Ground state of 14 particles with the Coulomb repulsion 1/r on a cone

14 identical classical particles lie on the cone z = 4ρ, ρ ≤ 1 (ρ is the distance from the z axis). Each of the 91 pairs adds v = 1/r, with r the straight-line distance. Enclose the lowest energy E₀ over all configurations.

Bounds, including the cost of any other n, are rounded outwards (lower ones down, upper ones up). Gaps come from the printed bounds.

The tangent in r² at r = 3.12 gives v ≥ 0.48076 − 0.016463r² (rounded outwards). All points lie in a ball of squared radius 289/64, so Σ_pairs r² ≤ 885.0625, and E₀ ≥ 29.1. A regular 14-gon at ρ = 1 has the distances 0.445, 0.868, 1.247, 1.564, 1.802, 1.95, 2. Unrounded, they give v = 2.25, 1.15, 0.802, 0.640, 0.555, 0.513, 0.500, so E₀ ≤ 86.3.

The best of 600 numerical descents (point group Cs), with its particles grouped by place on the meridian, and with distances and energies from the unrounded positions:
particles | ρ | z | azimuths φ (°) | nearest r | Σv within
1 | 0 | 0 | – | 0.573 | 0
1 | 0.139 | 0.556 | 205 | 0.573 | 0
1 | 0.293 | 1.17 | 25 | 0.751 | 0
1 | 0.411 | 1.645 | 205 | 0.849 | 0
1 | 0.588 | 2.353 | 25 | 1.111 | 0
2 | 0.677 | 2.709 | 138 273 | 1.111 | 0.799
7 | 1 | 4 | 0 51 101 154 205 257 309 | 0.85 to 0.87 | 16.135
Pairs between rows add 35.727. The total, verified and rounded up, gives E₀ ≤ 52.661.

Let K(x, x′) = Σ_m K_m(s, s′) cos m(φ − φ′), s being the place on the meridian. If each K_m is a positive semidefinite form in a few functions of s, then Σ_ij K, with i = j included, is a sum of squares. Subtracting it and sharing the one-body terms among the pairs gives E₀ ≥ 91 min [v − 2K(x, x′) + W(x) + W(x′)] with W = −K(x, x)/13. With functions adapted to the trial configuration above, a semidefinite program picks K at sampled positions, and the minimum is then bounded rigorously on small cells that cover all positions. Its dual, the relaxed optimum, is a pair distribution that no configuration need have. The table gives its (uncertified) particle count and mean z in zones cut midway between the rows above. Gaps are relative to 14a|v′(a)| = 16.3, with a = 0.859 the median nearest distance.
functions for m = 0, 1, … | relaxed optimum | lower bound | gap | seconds
5 2 | 2.23 at ≈0, 0.02 at 0.64, 1.33 at 1.22, 0.97 at 1.62, 0.88 at 2.45, 0.09 at 2.66, 8.48 at 3.95 | 47.09 | 34% | 6.3
7 3 2 | 1.51 at ≈0, 0.28 at 0.68, 1.47 at 1, 0.57 at 1.86, 1.43 at 2.14, 0.91 at 2.77, 7.83 at 3.98 | 50.51 | 13% | 6.3
9 6 4 2 1 | 1.27 at ≈0, 1.22 at 0.74, 0.33 at 1.15, 1.47 at 1.67, 0.55 at 2.34, 2.03 at 2.7, 7.13 at 3.99 | 52.292 | 2.3% | 6.8
12 9 7 5 4 2 1 1 | 1.06 at ≈0, 1.07 at 0.61, 0.99 at 1.26, 1.02 at 1.69, 0.39 at 2.28, 2.46 at 2.66, 7.01 at 4 | 52.580 | 0.50% | 14
13 12 12 9 8 6 4 3 2 1 1 | 1 at ≈0, 1 at 0.56, 0.98 at 1.18, 1.08 at 1.66, 0.83 at 2.37, 2.11 at 2.69, 7 at 4 | 52.603 | 0.36% | 24

A harmonic costs nothing on a thin ring where its own sum vanishes. On the trial's largest row, the unrounded angles give Σ_ij cos m(φ − φ′) = 0.002, 0.002, 0.0007, 0.001, 0.01, 0.07, 48.77, 0.11, 0.04, 0.01 for m = 1 to 10. Most of the best kernel's gap of 0.058 is lost in passing from sampled positions to whole cells.

The number n of particles with z < 3.375 is 7 in the trial and 7 in the best kernel's relaxed optimum. Once n is fixed, pairs with two, one or no particles there can have separate minima. For n = 7 a new kernel gives 21 × 0.57787 + 49 × 0.57799 + 21 × 0.580188 ≥ 52.640. One more kernel is made for n = 0 to 6 together and one for n = 8 to 14 together (49 s in all), and each n takes the best bound from any kernel, the earlier ones included:
n | E, at least
0 to 4 | 54.047
5 | 53.587
6 | 53.024
7 | 52.640
8 | 53.012
9 | 53.663
10 to 14 | 54.312
Every ground state thus has n = 7, and any other n costs at least 0.35 more. In all, 52.640 ≤ E₀ ≤ 52.661, a gap of 0.13% against the tangent's 145%.